A lower bound from overlapping impurity models for a wheel with 8 spokes in the Hubbard model

The nine sites have one orbital each, and the 16 bonds are 1–2–…–9, 1–8, 1–9, 2–9, 3–9, 4–9, 5–9, 6–9 and 7–9. The Hamiltonian is H = −t Σ hᵢⱼ + U Σ nᵢ↑nᵢ↓, where hᵢⱼ = Σσ (c†ᵢσ cⱼσ + h.c.) hops along a bond. Here t = 1 and U = 3, so energies are in units of t.

We bound E₀, the lowest energy of this finite lattice model with eight electrons, by writing H as small impurity models plus free electrons.

Bounds are rounded outwards (lower ones down, upper ones up). Gaps and their percentages come from the printed numbers.

The one-electron levels are −4, −1.414 (twice), 0 (twice), 1.414 (twice) and 2 (twice), so eight free electrons leave an open shell, with two in the two orbitals at 0. The best determinant found, which breaks spin symmetry with |n↑ − n↓| up to 0.54, gives −9.160 and a Lanczos vector of spin 0 over 15,876 determinants gives E₀ ≤ −9.856. The difference, 0.696, serves as the correlation energy.

Let P be the spin-summed density matrix of free electrons at a temperature τ. For τ = 0.3, the best of seven tried for single sites, the chemical potential is −0.001 and the occupations, each rounded from its full value, are over 1.99, 1.98 (×2), 1.00 (×2), 0.02 (×2) and under 0.01 (×2). In P, site i is tied to just one other orbital, its bath fᵢ ∝ Σ Pᵢⱼcⱼ over j ≠ i. Since 3n↑n↓ = 1.5(n − 1)² + 1.5(n − 1), we take from H, for each site, the two-orbital piece 1.5(nᵢ − 1)² − vΣσ(c†ᵢσfᵢσ + h.c.) + a(nᵢ − 1) + b(Σσ f†ᵢσfᵢσ − 1), with fᵢ normalized. What remains has no interaction, and the lowest energies of all the parts add up to a lower bound, although the fᵢ overlap. A piece's lowest energy is taken over all electron numbers. Below, fᵢ is row i of 100P, rounded and without its smallest entries, for the first of the equivalent sites; v, a and b are tuned; and the slack is the piece's mean in the symmetry-averaged trial state less its bound.

sites | fᵢ ∝ | v | a | b | energy ≥ | slack
1, 2, 3, 4, 5, 6, 7, 8 | 51c₂ + 51c₈ + 33c₉ − 18c₄ − 18c₆ − 8c₃ − 8c₅ − 8c₇ | 0.55 | 0.53 | 0.12 | −0.5993 | 0.147
9 | 33c₁ + 33c₂ + 33c₃ + 33c₄ + 33c₅ + 33c₆ + 33c₇ + 33c₈ | 2.28 | 0.28 | −1.58 | −4.1383 | 0.130

The 9 pieces add up to at least −8.9327. H's one-body matrix less theirs has eigenvalues e = −0.7565 (twice), −0.4367, −0.4269 (twice), −0.4225, −0.4177 (twice) and 0.1613, and the remainder is Σ e(n − 1) over those orbitals, plus (U/2)(8 − 9) = −1.5. With 8 electrons Σ e(n − 1) is at least −0.854, so E₀ ≥ −1.5 − 0.854 − 8.9327 = −11.2867. The 9 pieces' slacks add up to 1.306, which is 91% of the 1.4307 between this and the upper bound.

With P unrounded, τ sets how far the baths reach. A piece can also be a bond with its baths (orthogonalized to it and each other), any one-body terms and tuned shares of U. Each bound is found and verified in about 0.07 s for sites and 0.2 s for bonds, and gaps are shares of the correlation energy.

τ | neighbours' share of Σ Pᵢⱼ², i ≠ j | E₀ ≥ from 9 sites | gap | E₀ ≥ from 16 bonds | gap
0.1 | 89% | −11.283 | 205% | −10.629 | 111%
0.2 | 89% | −11.283 | 205% | −10.628 | 111%
0.3 | 90% | −11.282 | 205% | −10.625 | 110%
0.5 | 92% | −11.295 | 207% | −10.614 | 109%
0.7 | 94% | −11.350 | 215% | −10.607 | 108%
1 | 97% | −11.397 | 221% | −10.615 | 109%
2 | 99.7% | −11.366 | 217% | −10.668 | 117%

At τ = 0.7, the 36 connected triples with their baths (up to six orbitals, 23 s) give E₀ ≥ −10.158, a gap of 43%. Without baths, the bounds and gaps are −13.658 (546%) for sites, −12.948 (444%) for bonds, −11.868 (289%) for triples and −11.184 (191%) for connected sets of four. At best, −10.158 ≤ E₀ ≤ −9.856. At other U, the best of those temperatures give:

U | best determinant | E₀ ≤ | τ | E₀ ≥ from sites | gap | τ | E₀ ≥ from bonds | gap
0.5 | −12.8309 | −12.8606 | 0.2 | −13.2386 | 1273% | 0.3 | −13.1251 | 891%
1 | −12.023 | −12.135 | 0.1 | −12.823 | 614% | 0.3 | −12.596 | 412%
2 | −10.494 | −10.881 | 0.1 | −12.001 | 289% | 0.5 | −11.553 | 174%
4 | −8.096 | −9.023 | 0.5 | −10.640 | 174% | 1 | −9.850 | 89%
8 | −5.711 | −6.962 | 0.7 | −9.233 | 182% | 1 | −8.123 | 93%